Five quantum particles joined as a network of 5 bonds: bounds from springs

Five distinguishable particles of mass 1, except that number 2 has mass 10, move in the three-dimensional continuum at zero total momentum. They are bonded along 12, 24, 25, 34, 35, and H = Σpᵢ²/2mᵢ + Σ_bonds v(r), with ħ = 1. Bound the ground-state energy E for v = ln r and v = r⁴.

Bounds are rounded outwards (lower ones down, upper ones up), and the constants in their formulas in the safe direction. Percentages come from the printed numbers.

If the kinetic energy is at least Σap², with each p conjugate to its bond, then E is at least the sum of the lowest levels e(a) of ap² + v. The naive split divides each particle's 1/2m equally among its bonds. Any springs kr²/2 on the bonds give a split that wastes nothing: if their ground state has ⟨r²⟩ = (3/2)D on a bond, then a = kD²/2 and p = Σₗ⟨rₗ·r⟩pₗ/⟨r²⟩ (optimized Hall–Post). In the tables D, a and e are rounded down in turn, and sums count each bond of a row. For k = 1 the normal modes' z = ω² solve (z − 2)(10z³ − 53z² + 72z − 28) = 0, and are 0.712, 1.14, 2, 3.45, so Σω = ΣD ≈ 5.183.
bonds | naive a | D | a
12 | 1/2 + 1/60 = 31/60 | 1.04644 | 0.54751
24, 25 | 1/60 + 1/4 = 4/15 | 0.86833 | 0.37699
34, 35 | 1/4 + 1/4 = 1/2 | 1.19983 | 0.71979

For v = ln r, scaling gives e(a) ≥ 1.04433 + (ln a)/2. The best springs obey k ∝ 1/D, solved by iteration (0.04 s) and rounded.
bond | naive e | e at k = 1 | tuned k | D | a | e
12 | 0.7141 | 0.7431 | 0.76 | 1.19997 | 0.54717 | 0.7428
24 (×2) | 0.3834 | 0.5565 | 1 | 0.91218 | 0.41603 | 0.6058
34 (×2) | 0.6977 | 0.8799 | 0.63 | 1.44989 | 0.66218 | 0.8382
Summing over bonds gives E ≥ 2.8763 (naive), 3.6159 (k = 1) and 3.6308 (tuned k). Parabolas α + 0.534 kr²/2 that touch v lie above it, so envelope theory gives Σα + (3/2)Σω ≤ −0.3323 + 6.8449 × √0.534, and E ≤ 4.6697. A Gaussian with variances sD has ⟨H⟩ ≤ 1.7113/s + 2.5 ln s + 2.1949, so E ≤ 3.7474 at s = 0.684. Write it as exp(−ρ²/4s). Any function of this hyperradius ρ sees at most −0.57044∇² + 5 ln ρ − 3.8032 in 12 dimensions, the operator that reproduces those terms, so E ≤ 3.7135. A sum of 50 Gaussians reaches 3.6563 (7.5 s).
Thus 3.6308 ≤ E ≤ 3.6563. Relative to ⟨T⟩ = 2.5, the three splits fall short by 31%, 1.6% and 1.0%, and the envelope misses by 41%. Tuning the springs closes 37% of the gap left at k = 1.

For v = r⁴, scaling gives e(a) ≥ 3.79967 a^(2/3). The best springs obey k ∝ D, solved by iteration (0.04 s) and rounded.
bond | naive e | e at k = 1 | tuned k | D | a | e
12 | 2.446 | 2.5429 | 0.9 | 1.10322 | 0.54769 | 2.5435
24 (×2) | 1.574 | 1.9828 | 0.78 | 0.95402 | 0.35496 | 1.9048
34 (×2) | 2.393 | 3.0517 | 1 | 1.22397 | 0.74905 | 3.1339
Summing over bonds gives E ≥ 10.380 (naive), 12.6119 (k = 1) and 12.6209 (tuned k). Parabolas α + 3.78 kr²/2 that touch v lie below it, so envelope theory gives Σα + (3/2)Σω ≥ −3.597 + 7.393 × √3.78, and E ≥ 10.776. A Gaussian with variances sD has ⟨H⟩ ≤ 1.8485/s + 90.505 s², so E ≤ 12.781 at s = 0.217. Functions of its hyperradius see at most −0.61617∇² + 0.53873 ρ⁴ in 12 dimensions, so E ≤ 12.721. A sum of 50 Gaussians reaches 12.647 (1.7 s).
Thus 12.6209 ≤ E ≤ 12.647. Relative to the best upper bound, the three splits fall short by 18%, 0.28% and 0.21%, and the envelope misses by 15%. Tuning the springs closes 26% of the gap left at k = 1.